Gap between bands −3 and −2 of a Dirac cone in a rectangular superlattice with plane group p2gg

In the infinite plane, H = σ·p + U + mσz with p = −i∇ and

U = C₁
m = 0.5 + 0.8 C₂
C₁ = cos x cos y
C₂ = sin 2x sin y

The coordinates are the phases of the reciprocal basis vectors b₁ and b₂, the second anticlockwise of the first, and energies are in units of ħ|b₁| times the cone's velocity. Reciprocal vectors G = (h, j) have integer entries, and |G|² = h² + 1.5j². Number the bands in order as …, −1, 1, …, continuing from the bare cones. Bound Δ = min E₋₂(k) − max E₋₃(k).

Bounds, including those on ‖W‖ and |k| below, are rounded outwards (lower ones down, upper ones up). Percentages and bounds on Δ come from the printed numbers.

Subdivision bounds the two entries of W = U + mσz: −0.62 ≤ 0.5 + C₁ + 0.8 C₂ ≤ 1.62 and −1.62 ≤ −0.5 + C₁ − 0.8 C₂ ≤ 0.62. So ‖W‖ ≤ 1.62.

H has no lowest level, so a truncated matrix A gives no bound by itself. In the window |E| < 1.3, and for |k| ≤ 0.791, an omitted wave keeps a margin d = |G| − 0.791 − 1.62 − 1.3. If every d is positive, the omitted block of H − E has an inverse between ±1/d, even while W is being switched on. So by the Schur complement, with N states kept, bands −3 and −2 lie between levels N/2 − 2 and N/2 − 1 of A − R and the same levels of A + R, where R = Σ W|p⟩⟨p|W/d over the omitted states. A bound counts only if it falls inside the window. Where a coarse search puts the edges:

states | least d | E₋₃ at S, in A | certified | E₋₂ at Γ, in A | certified
18 | (√4 − 0.791) − 2.92 ≈ −1.71 | −0.9926 | no bound | −0.8302 | no bound
42 | (√9 − 0.791) − 2.92 ≈ −0.71 | −0.9038 | no bound | −0.7657 | no bound
102 | (√22 − 0.791) − 2.92 ≈ 0.98 | −0.8995 | [−0.9022, −0.8947] | −0.7697 | [−0.7712, −0.7681]
166 | (√33 − 0.791) − 2.92 ≈ 2.03 | −0.89968 | [−0.89972, −0.89962] | −0.76968 | [−0.76971, −0.76966]

In A, E₋₃ is too low with 18 or 42 states and too high with 102 states, and E₋₂ is too low with 18 states and too high with 42 states. The lattice's symmetries, with the spin turned to match and time reversed for each reflection, leave 1/4 of the zone, a quadrilateral with corners Γ = (0, 0), X = (1/2, 0), Y = (0, 1/2) and S = (1/2, 1/2).

k | bare cones | E₋₃ | E₋₂
Γ | −1.00, −1.00 | [−0.913, −0.912] | [−0.770, −0.769]
X | −1.32, −0.50 | [−1.094, −1.093] | [−0.550, −0.549]
Y | −1.17, −0.61 | [−0.999, −0.998] | [−0.628, −0.627]
S | −0.79, −0.79 | [−0.900, −0.899] | [−0.680, −0.679]

A is affine in k. On a triangle, the top Ritz value of A + R in the centre's states up to band −3 is convex, and so greatest at a corner. Six triangles give E₋₃ ≤ −0.846:

corners | top Ritz value there
Γ, Y, (1/4, 1/4) | −0.863, −0.917, −0.920
Γ, X, (1/4, 1/4) | −0.860, −1.063, −0.929
(1/4, 1/4), Y, (1/4, 1/2) | −0.883, −0.979, −0.939
(1/4, 1/4), (1/4, 1/2), S | −0.915, −0.918, −0.854
(1/4, 1/4), X, (1/2, 1/4) | −0.921, −1.079, −0.994
(1/4, 1/4), (1/2, 1/4), S | −0.932, −0.984, −0.846

For E₋₂, add to A − R a large multiple of the projector on the centre's states up to band −3. By its rank, the least eigenvalue is still at most the level that bounds E₋₂. That is concave, and so least at a corner. Six triangles give E₋₂ ≥ −0.806:

corners | least eigenvalue there
Γ, (0, 1/4), (1/4, 1/4) | −0.800, −0.767, −0.725
Γ, (1/4, 0), (1/4, 1/4) | −0.806, −0.695, −0.719
(0, 1/4), Y, (1/4, 1/4) | −0.756, −0.671, −0.756
(1/4, 0), X, (1/4, 1/4) | −0.689, −0.561, −0.728
(1/4, 1/4), Y, S | −0.754, −0.675, −0.736
(1/4, 1/4), X, S | −0.720, −0.575, −0.748

Conversely, E₋₃ ≥ −0.89972 at S and E₋₂ ≤ −0.76966 at Γ, so Δ ≤ 0.13006. The slack is the distance to that, as a share of its size. Now bisect the worst cell repeatedly, each half keeping its parent's bound if that is better.

triangles | max E₋₃ ≤ | min E₋₂ ≥ | Δ ≥ | slack | time
6 + 6 | −0.846 | −0.806 | 0.040 | 69% | 0.5 s
24 + 24 | −0.8974 | −0.7700 | 0.1274 | 2.0% | 2.3 s
100 + 100 | −0.89962 | −0.76971 | 0.12991 | 0.12% | 9.2 s

So 0.12991 ≤ Δ ≤ 0.13006. Discarding the cells whose bounds rule them out puts the maximum within 0.05 of S and the minimum within 0.16 of Γ, up to symmetry, so the gap is indirect.